Bounds on the magnetization curve of the spin-1/2 Heisenberg antiferromagnet on the bilayer Lieb lattice, J = (1, 1/4, 1/2)

Spins 1/2 sit on the infinite bilayer Lieb lattice. Its 2D cell has six sites (A1, A2, B1 to B4), and B1(0,1) is B1 shifted by (0,1) cells. Each cell's eleven bonds form three symmetry classes:
class 1, J₁ = 1: A1–B1, A1–B1(0,1), A1–B3, A1–B3(−1,0), A2–B2, A2–B2(0,1), A2–B4, A2–B4(−1,0) (in a layer, making separate nets)
class 2, J₂ = 1/4: A1–A2 (rungs, making dimers)
class 3, J₃ = 1/2: B1–B2, B3–B4 (rungs, making dimers)
H = Σ J Sᵢ·Sⱼ − h Σ Sᶻᵢ counts each bond once, with ħ = 1. Bound the ground-state energy per site e at every h ≥ 0, and the field h* at which all spins become polarized.

Decimal bounds and ranges are rounded outwards (lower ends down, upper ends up). Gaps and the trial energy's size come from the rounded bounds.

Let c₁, c₂, c₃ be the mean of ⟨S·S⟩ over each class, and m that of ⟨Sᶻ⟩, which by site letter is m = (1/3)m(A) + (2/3)m(B). Then e = (4/3)c₁ + (1/24)c₂ + (1/6)c₃ − hm. A piece with total spin T has Tᶻ ≤ T, so any rising line under its levels, plotted against T, is an operator inequality in Tᶻ. Averaged over the piece's symmetry copies, it holds for these means in any state. S₁, S₂, … are a piece's spins as listed, and a sum of spins shares its letter with its quantum number.

The bond A1–B1 has levels −3/4, 1/4 at T = 0, 1, so c₁ ≥ max[−3/4, m(A) + m(B) − 3/4].
The bond A1–A2 likewise gives c₂ ≥ max[−3/4, 2m(A) − 3/4].
The bond B1–B2 likewise gives c₃ ≥ max[−3/4, 2m(B) − 3/4].
(a) On the four-arm star {A1, B1, B3, B1(0,1), B3(−1,0)}, K = S₂+S₃+S₄+S₅ and T = S₁+K give S₁·K = (1/2)T(T+1) − (1/2)K(K+1) − 3/8. Its lowest level for each T is −1, −3/2, 1 at T = 1/2, 3/2, 5/2, and Tᶻ averages to m(A) + 4m(B). So
  4c₁ ≥ max[−3/2, (5/2)m(A) + 10m(B) − 21/4].
(b) On the five-arm star {A1, A2, B1, B3, B1(0,1), B3(−1,0)}, K = S₂+…+S₆ and T = S₁+K give S₁·K = (1/2)T(T+1) − (1/2)K(K+1) − 3/8. Its lowest level for each T is −3/4, −5/4, −7/4, 5/4 at T = 0, 1, 2, 3, and Tᶻ averages to 2m(A) + 4m(B). So
  4c₁ + c₂ ≥ max[−7/4, 6m(A) + 12m(B) − 31/4].

Minimizing e under these, with c₁ ≤ 1/4, c₂ ≤ 1/4, c₃ ≤ 1/4, |m(A)| ≤ 1/2 and |m(B)| ≤ 1/2, gives a broken line:
h | optimal c₁, c₂, c₃ | optimal m(A), m(B) | e ≥
0 to 1/4 | −3/8, −1/4, −3/4 | 1/4, 0 | −61/96 − (1/12)h
1/4 to 3/4 | −3/8, 0, −3/4 | 3/8, 0 | −5/8 − (1/8)h
3/4 to 1 | −3/8, −1/4, −1/2 | 1/4, 1/8 | −19/32 − (1/6)h
1 to 37/12 | −3/8, −1/4, 0 | 0, 3/8 | −49/96 − (1/4)h
37/12 to 11/3 | −2/7, −17/28, 1/28 | 1/14, 11/28 | −269/672 − (2/7)h
above 11/3 | 1/4, 1/4, 1/4 | 1/2, 1/2 | 37/96 − (1/2)h
As e is concave in h, and its slope is at least −1/2, only the corners need proof, each by a positive combination of the inequalities. For example:
  h = 0: e = (1/6)c₃ + (7/6)c₁ + (1/24)(4c₁ + c₂) ≥ −1/8 − 7/16 − 7/96 = −61/96
  h = 1: e = (1/3)(c₁ − m(A) − m(B)) + (1/6)(c₃ − 2m(B)) + (5/6)c₁ + (1/24)(4c₁ + c₂) ≥ −1/4 − 1/8 − 5/16 − 7/96 = −73/96
  h = 11/3: e = (22/27)(c₁ − m(A) − m(B)) + (1/24)(c₂ − 2m(A)) + (1/6)(c₃ − 2m(B)) + (7/108)(8c₁ − 5m(A) − 20m(B)) ≥ −11/18 − 1/32 − 1/8 − 49/72 = −139/96

Trial states give upper bounds. In the cone state the spins have azimuth 0° at A1, 180° at A2, 180° at B1, 0° at B2, 180° at B3, 0° at B4 in every cell, and one polar angle θ. So e ≤ −(37/96) sin²θ + (37/96) cos²θ − (1/2)h cos θ, which is least at cos θ = (12/37)h, up to 1.
State 1 has A1, B2 and B4 down and the rest up: c₁ = −1/4, c₂ = −1/4, c₃ = −1/4 and m = 0, so e ≤ −37/96.
State 2 has all spins up: c₁ = 1/4, c₂ = 1/4, c₃ = 1/4 and m = 1/2, so e ≤ 37/96 − (1/2)h.

The pieces are added one at a time below. Gaps are relative to 0.385, the size of the trial energy at h = 0. The last column is what the inequalities allow once e is at most the trial energy, before that is rounded.
h | e ≥ from bonds | with (a) | with (b) | e ≤ | gap | m over its saturated value
0 | −1.157 | −0.657 | −0.636 | −0.385 (state 1) | 65% | ≤ 0.58
1 | −1.157 | −0.782 | −0.761 | −0.466 (cone) | 77% | ≤ 0.74
2 | −1.323 | −1.032 | −1.011 | −0.709 (cone) | 78% | 0.07 to 0.89
3 | −1.490 | −1.282 | −1.261 | −1.115 (cone) | 38% | 0.35 to 1.00

Above h = 11/3 the lower bound equals the polarized state's energy, so h* ≤ 11/3. The cone is lower than that state up to h = 37/12. Small tilts εu, with u = 2, −2, −1, 1, −1, 1 on A1, A2, B1, B2, B3, B4, do better. As Σ(uᵢ − uⱼ)² is 72, 16 and 8 by class, they change a cell's energy by ε²/2 times hΣSᵢuᵢ² − ΣJSᵢSⱼ(uᵢ − uⱼ)² = 6h − 20, which is negative for h < 10/3. So 3.333 ≤ h* ≤ 3.667.